Ground state of 3 logarithmic charges on the interval (−1, 3) beside 3 fixed charges

3 classical unit charges move on the interval (−1, 3), with the pair energy −ln|x − x′|. Each also has the energy U(x) = −(3/2) ln|x + 1| − ln|x| − (3/2) ln|x − 3|, from a charge 3/2 fixed at −1, a charge 1 fixed at 0 and a charge 3/2 fixed at 3. Find the lowest energy E₀, and how many charges lie on each side of 0.

Bounds, including the cost of any other n, are rounded outwards (lower ones down, upper ones up). Gaps come from the printed bounds.

With the order fixed, and the number n of charges left of 0, every term is convex, so the energy lies above its tangent plane and a stationary point is that sector's minimum. Following Stieltjes, let y = Π(x − x_i). The force on x_i from the other mobile charges is y″/(2y′), and must equal U′ = −(3/2)/(x + 1) − 1/x − (3/2)/(x − 3). So (x³ − 2x² − 3x)y″ + (8x² − 10x − 6)y′ vanishes at all 3 zeros of y, and is a multiple of y. The leading power fixes the factor as 30x + λ, with λ still free.

Moving 30xy to the left leaves a tridiagonal eigenvalue problem for λ:
1 ↦ −30x
x ↦ −22x² − 10x − 6
x² ↦ −12x³ − 24x² − 18x
x³ ↦ −42x³ − 36x²
The leading minors of λ minus this matrix, by the three-term recursion, are
λ
λ² + 10λ − 180
λ³ + 34λ² − 336λ − 4320
λ⁴ + 76λ³ + 660λ² − 22752λ − 103680

The last has 4 real roots. Each gives a y with a different n, as isolating its zeros in interval arithmetic shows, so every sector is covered. Σx and E use the unrounded zeros.
λ | Σx | zeros | n | E, at least
−58.644 | −1.387 | −0.77, −0.458, −0.159 | 3 | 3.5517
−27.908 | 1.174 | −0.68, −0.274, 2.129 | 2 | −3.1314
−4.273 | 3.144 | −0.53, 1.343, 2.331 | 1 | −6.1690
14.825 | 4.735 | 0.696, 1.608, 2.432 | 0 | −6.246816
Each sector attains its E, so −6.246816 ≤ E₀ ≤ −6.246815, with n = 0. Any other n costs at least 0.077 more. For n = 0, y ≈ x³ − 4.735x² + 6.721x − 2.720.

Cluster bounds, for comparison. Averaging over all subsets of m charges, E is 6/(m(m − 1)) times the mean energy of a subset in the weaker field tU, with t = (m − 1)/2. The same equation gives a subset's minimum. The last column is the gap per pair, relative to the unit coupling.
m | t | best positions | minimum | factor | lower bound | gap
2 | 1/2 | 0.828, 2.324 | −2.37143 | 3 | −7.115 | 29%